Moment hierarchy for the spin-5/2 Heisenberg model on the breathing pyrochlore lattice, J = (0.5, 1)

Spins 5/2 sit on the infinite breathing pyrochlore lattice. Its 3D cell has four sites (A1 to A4), and A2(0,0,1) is A2 shifted by (0,0,1) cells. Each cell's twelve bonds form two symmetry classes:
class 1, J₁ = 0.5: A1–A2, A1–A3, A1–A4, A2–A3, A2–A4, A3–A4 (making tetrahedra)
class 2, J₂ = 1: A1–A2(0,0,1), A1–A3(0,−1,0), A1–A4(−1,0,0), A2–A3(0,−1,−1), A2–A4(−1,0,−1), A3–A4(−1,1,0) (making tetrahedra)
H = Σ J Sᵢ·Sⱼ counts each bond once, with ħ = 1. Bound the ground-state energy per site, e.

Bounds and proved ranges are rounded outwards (lower ends down, upper ends up). Gaps and percentages come from the printed numbers.

Let c₁, c₂ be the means of ⟨S·S⟩ over each class. Then e = 0.75 c₁ + 1.5 c₂. Adding angular momenta shows 6c₂ ≥ −35/2 on a tetrahedron (A1, A2(0,0,1), A3(0,−1,0), A4(−1,0,0)) and 6c₁ ≥ −35/2 on a tetrahedron (A1, A2, A3, A4). Multiplying by 0.25 and 0.125 and summing gives e ≥ −6.5625.

Any state bounds e from above. These repeat a unit along the given cell vectors, perhaps with commuting or disjoint gates on top, so that interval arithmetic can evaluate them on the infinite lattice.
optimized unit | repeated by | e ≤
four unentangled spins | (1,0,0) (0,1,0) (0,0,1) | −4.6875 + 10⁻⁶
four spins with 12 commuting gates exp(−iθSᶻSᶻ), one a bond, in local axes | (1,0,0) (0,1,0) (0,0,1) | −5.3649
one 4-site cluster | (1,0,0) (0,1,0) (0,0,1) | −5.3500
two 4-site clusters joined by four 2-site gates | (1,0,0) (0,1,2) (0,1,0) | −5.5294

The matrix ⟨P†Q⟩ over any list of operators is positive semidefinite in every state. A ground state averaged over symmetries keeps its energy, so entries can be equated under translations and 24 point operations, and many vanish or coincide by spin symmetries and time reversal. Optimizing over the remaining entries, or moments, is a semidefinite program, whose dual certificate is verified in interval arithmetic. The list is centred on A1, with 1 included, and reach is the sum of an operator's sites' distances from the centre, in bonds. For example, with A1, A2, A2(0,0,1) as sites 0 to 2, the matrix's real part, summed over components, includes
P \ Q | S₀ | S₁ | S₂ | iS₀×S₁ | iS₀×S₂
S₀ | 35/4 | c₁ | c₂ | −c₁ | −c₂
S₁ | c₁ | 35/4 | ⟨S₁·S₂⟩ | c₁ | 0
S₂ | c₂ | ⟨S₁·S₂⟩ | 35/4 | 0 | c₂
iS₀×S₁ | −c₁ | c₁ | 0 | 1225/16 − c₁ − ⟨(S₀·S₁)²⟩ | (35/4)⟨S₁·S₂⟩ − Re⟨(S₀·S₁)(S₀·S₂)⟩
iS₀×S₂ | −c₂ | 0 | c₂ | (35/4)⟨S₁·S₂⟩ − Re⟨(S₀·S₁)(S₀·S₂)⟩ | 1225/16 − c₂ − ⟨(S₀·S₂)²⟩

rung | operators added (how many) | moments | e ≥ | relative gap to −5.5294 | uncertified c₁, c₂ | seconds
1 | Sᵢ to reach 1 (7) | 4 | −6.5626 | 19% | −2.92, −2.92 | <0.1
2 | Sᵢ to reach 3 (73) | 53 | −6.5626 | 19% | −2.92, −2.92 | <0.1
3 | Sᵢ·Sⱼ on bonds to reach 4 (48) | 133 | −6.5626 | 19% | −2.92, −2.92 | <0.1
4 | Sᵢ×Sⱼ on bonds to reach 5 (102) | 495 | −6.0310 | 9.1% | −2.54, −2.75 | 0.9
5 | rank-2 SᵢSⱼ on bonds to reach 4 (48) | 495 | −6.0308 | 9.1% | −2.54, −2.75 | 0.8
6 | products of spins two steps apart to reach 2 (81) | 1102 | −6.0138 | 8.8% | −2.53, −2.75 | 2
7 | three-spin products to reach 2 (60) | 1360 | −5.8861 | 6.5% | −2.43, −2.71 | 3
8 | Sᵢ·Sⱼ on bonds to reach 5 (102); rank-2 SᵢSⱼ on bonds to reach 5 (102); products of spins two steps apart to reach 3 (189); three-spin products to reach 5 (356) | 6898 | −5.8480 | 5.8% | −2.41, −2.70 | 110
Rank 2 is the symmetric traceless part of the tensor product, and pairs two steps apart get all three products. Three-spin products live on connected triples, as Sᵢ(Sⱼ·Sₖ) and Sᵢ·(Sⱼ×Sₖ). A * marks a valid bound from a solve that stopped short. Here and below, a list inherits the bound of any list that it contains, where that is higher than its own solve gave.

Starting from rung 7's −5.8861, each group of operators is either dropped or extended by one shell, and the extensions' gains were used to choose rung 8:
operators | e ≥ if dropped | next reach (how many) | moments | e ≥ if extended
Sᵢ | −5.9863 | 4 (151) | 1895 | −5.8861
Sᵢ·Sⱼ on bonds | −5.9233* | 5 (102) | 1603 | −5.8861
Sᵢ×Sⱼ on bonds | −6.0469 | 6 (168) | 1816 | −5.8860
rank-2 SᵢSⱼ on bonds | −5.8861 | 5 (102) | 1603 | −5.8861
products of spins two steps apart | −5.8887 | 3 (189) | 2108 | −5.8846
three-spin products | −6.0138 | 3 (140) | 1949 | −5.8498
Of the extensions that were run, that of three-spin products gains most, 0.0363 or 10% of that rung's gap.

Rung 8 raises the −6.5625 worked out above to −5.8480, with a separate certificate that isn't printed. So −5.8480 ≤ e ≤ −5.5294, which is 0.8419 to 1.1605 below the unentangled state's −4.6875. Minimizing and maximizing a mean under rung 7 and e ≤ −5.5294 bounds it too.
symmetry-averaged mean | rung 8, uncertified | best trial state | proved range
c₁ | −2.406 | −2.142 | −2.759 to −1.635 (valid, but the solve stopped short)
c₂ | −2.695 | −2.615 | −2.868 to −2.307
S·S on A1–A2(−1,0,0) (2 steps) | 0.730 | not run | −2.000 to 2.551
S·S on A1–A1(1,0,0) (2 steps) | 0.732 | not run | −2.986 to 5.965
S·S on A1–A1(1,−1,0) (3 steps) | −0.306 | not run | −3.764 to 6.150
S·S on A1–A2(1,−1,0) (3 steps) | −0.197 | not run | −2.726 to 2.695
S·S on A1–A1(1,1,1) (4 steps) | 0.173 | not run | not run

At other values of J₁, rung 7 and a state with commuting gates, its repeating unit and angles chosen afresh for each row, give these bounds, beside the rung's uncertified means:
J₁ | e ≥ | e ≤ | relative gap | c₁ | c₂ | S·S on A1–A2(−1,0,0)
−0.1 | −4.9014 | −4.6327 | 5.8% | 5.01 | −2.77 | −1.73
0.3 | −5.1769 | −4.7000 | 10% | −2.28 | −2.77 | 0.71
0.7 | −6.6304 | −6.0514 | 9.6% | −2.52 | −2.66 | 0.76
0.9 | −7.3944 | −6.7520 | 9.5% | −2.57 | −2.61 | 0.76
1.3 | −8.9608 | −8.1804 | 9.5% | −2.64 | −2.54 | 0.76
The row for J₁ = 0.1 is left out, as the solver stopped short there.